Two electrons in a prolate quantum dot

Two electrons in a trap with frequencies 1.5, 1.5 and 1 have the relative Hamiltonian H = p² + ¼[2.25(x² + y²) + z²] + λ/r on ℝ³, in oscillator units, with λ = 4. E₁ ≤ E₂ ≤ … are its singlet levels that are even in z, with angular momentum 0 about that axis.

Bounds, including ρ, are rounded outwards (lower ones down, upper ones up). Gaps come from the printed numbers.

At λ = 0, the levels (i + ½) + 1.5(j + 1), with i even and j = 0, 2, …, begin with 2 at (0, 0), 4 at (2, 0), 5 at (0, 2), 6 at (4, 0), 7 at (2, 2) and 8 at (0, 4). The tangent 4/r ≥ 6/2.1 − 2r²/2.1³ takes 0.8638376 off each squared trap frequency, leaving modes 0.369002 and 1.177354. So E₁ ≥ 4.218 from 2.857143 + 0.5 × 0.369002 + 1 × 1.177354 and E₂ ≥ 4.957 from 2.857143 + 2.5 × 0.369002 + 1 × 1.177354.

Trial functions are rᵏ Y(l, m = 0) exp(−0.3r²), with θ the angle from the z axis and |l| ≤ k ≤ D. H sends rᵏ to [l(l + 1) − k(k + 1)]rᵏ⁻² + λrᵏ⁻¹ + (1.2k + 1.8)rᵏ + (0.2025 − 0.3125 cos²θ)rᵏ⁺², and between l = 0, 2 and 4, cos²θ has diagonal 1/3, 11/21, 39/77 and couplings √(4/45) and √(16/245).

Levels rise with λ, and if Eₙ₊₁ ≥ ρ, a state with mean η < ρ and variance σ² proves Eₙ ≥ η − σ²/(ρ − η). So start from E₆ ≥ 8, and raise λ while the Ritz value of E₅ (D = 28) stays under that.
λ | Ritz values just below η | η − σ²/(ρ − η) | from here on
2.2 | 3.69, 5.13, 6.36, 6.98 | 7.9363 − (3.4×10⁻¹⁹)/(8 − 7.9363) | E₅ ≥ 7.936
4 | 4.77, 5.98, 7.27 | 7.7683 − (8.9×10⁻¹⁹)/(7.936 − 7.7683) | E₄ ≥ 7.768

At λ = 4, take ρ = 7.768. On the lowest three Ritz vectors, each negative eigenvalue μ of H − ρ against (H − ρ)² gives one of Lehmann's lower bounds ρ + 1/μ, from E₃ down. E₁'s gap is relative to its Coulomb shift 2.77.
D | functions | E₃ | E₂ | E₁ | σ² for E₁ | gap | time
4 | 9 | [7.01, 7.33] | [5.950, 6.006] | [4.7657, 4.7680] | 0.0059 | 0.083% | 7 ms
6 | 16 | [7.224, 7.276] | [5.9803, 5.9838] | [4.766795, 4.766861] | 0.00019 | 0.0024% | 9 ms
8 | 25 | [7.2672, 7.2709] | [5.98269, 5.98283] | [4.7668328, 4.7668345] | 5.0×10⁻⁶ | 6.1×10⁻⁵% | 20 ms
12 | 49 | [7.2705558, 7.2705608] | [5.982797135, 5.982797234] | [4.766833969, 4.766833971] | 2.1×10⁻⁹ | 7.2×10⁻⁸% | 20 ms
For E₁ alone, ρ = 4.957 would have served too. E₁'s trial state has weights 0.8784, 0.1175, 0.0041 in l = 0, 2, 4, and under 0.0001 in each other l.